Certified correlations of the spin-(½, 1) Heisenberg two-leg ladder with four-spin exchange

Each cell n ∈ ℤ has spins aₙ and bₙ of lengths ½ and 1 (ħ = 1), and

H = Σₙ [−aₙ·aₙ₊₁ − bₙ·bₙ₊₁ + aₙ·bₙ + 0.25 (aₙ·bₙ)(aₙ₊₁·bₙ₊₁)].

Bound the mean of O = bₙ·bₙ₊₁, averaged over n, in every ground state, and then other correlations.

Bounds are rounded outwards (lower ones down, upper ones up). Widths come from the printed bounds.

The spectrum of O runs from −2 to 1. A matrix-product state of bond dimension χ = 48 has energy at most U = −1.8042 per cell. A ground state of H is a trial state for H + tΣₙO, so if that operator's energy is at least L(t), then t⟨O⟩ ≥ L(t) − U.

For t = 1, that operator is the sum of the translates of

K = −a₁·a₂ + 0.5 a₁·b₁ + 0.5 a₂·b₂ + 0.25 (a₁·b₁)(a₂·b₂).

The sectors of K begin at (5 − √921)/32 ≈ −0.792 for total spin 0, −0.902 for 1, −0.625 for 2 and 0.3125 for 3. The lowest is a root of 128λ³ + 40λ² − 129λ − 55. So ⟨O⟩ ≥ (−0.902 + 1.8042)/1 ≥ 0.902.

Averaged over translations, any state's density matrix on the consecutive sites a₁, b₁, a₂, b₂, a₃, b₃, a₄, b₄, a₅ (written a₁…a₅) has equal marginals on its first and last seven spins. Minimizing the energy over all such matrices, at round values of t picked with hindsight from the optimization below, gives:

t | L(t) | ⟨O⟩
−5 | −6.785 | ≤ 0.997
−2 | −3.794 | ≤ 0.995
−1 | −2.802 | ≤ 0.998
0.2 | −1.6233 | ≥ 0.904
0.5 | −1.336 | ≥ 0.936
1 | −0.876 | ≥ 0.928

With t optimized for each side, and shown rounded, the interval closes as follows. Each row rests on separate certificates, which are not printed. At infinite t, H drops out, which leaves a bound on O alone, such as an end of its spectrum. Widths are fractions of the operator's spectral range.

best cluster tried of each length, by L(0) | L(0) | best t (lower, upper) | ⟨O⟩ | width | time
a₁…b₂ | −1.866 | 1.05, −∞ | 0.903 to 1 | 3.2% | 0.09 s
b₁…b₃ | −1.837 | 0.87, −16 | 0.922 to 1 | 2.6% | 0.1 s
b₁…a₄ | −1.837 | 0.86, −15 | 0.922 to 1 | 2.6% | 0.1 s
b₁…b₄ | −1.822 | 0.70, −2.9 | 0.934 to 0.996 | 2.1% | 0.4 s
a₁…b₄ | −1.822 | 0.70, −2.9 | 0.934 to 0.996 | 2.1% | 0.9 s
a₁…a₅ | −1.818 | 0.634, −2.1 | 0.940 to 0.995 | 1.8% | 3 s

Without any U, a₁…a₅ allows −1.501 to 1; with U = −1.687 (χ = 1), 0.813 to 1; with U = −1.778 (χ = 2), 0.905 to 1; with U = −1.8011 (χ = 4), 0.935 to 0.997.

The same method bounds other means. The last two columns, from the density matrix that gives L(0) and from the trial state, are uncertified.

operator | spectral range | proved on a₁…a₅ | width | at L(0) | trial state
aₙ·aₙ₊₁ | 1 | 0.218 to 0.248 | 3.0% | 0.236 | 0.233
bₙ·bₙ₊₁ | 3 | 0.940 to 0.995 | 1.8% | 0.975 | 0.965
aₙ·bₙ | 1.5 | −0.815 to −0.682 | 8.9% | −0.752 | −0.750
(aₙ·bₙ)(aₙ₊₁·bₙ₊₁) | 1.5 | 0.466 to 0.682 | 14% | 0.582 | 0.571
bₙ·aₙ₊₁ | 1.5 | −0.642 to −0.486 | 10% | −0.566 | −0.553
bₙ·aₙ₊₂ | 1.5 | −0.610 to −0.412 | 13% | −0.520 | −0.476
aₙ·aₙ₊₂ | 1 | 0.184 to 0.248 | 6.4% | 0.221 | 0.214
bₙ·bₙ₊₂ | 3 | 0.890 to 0.994 | 3.5% | 0.957 | 0.926
bₙ·aₙ₊₃ | 1.5 | −0.640 to −0.357 | 19% | −0.522 | −0.433

These averages over n have consequences. The spins aₙ and bₙ are entangled for at least some n, as −0.682 < −0.5, the limit for separable states.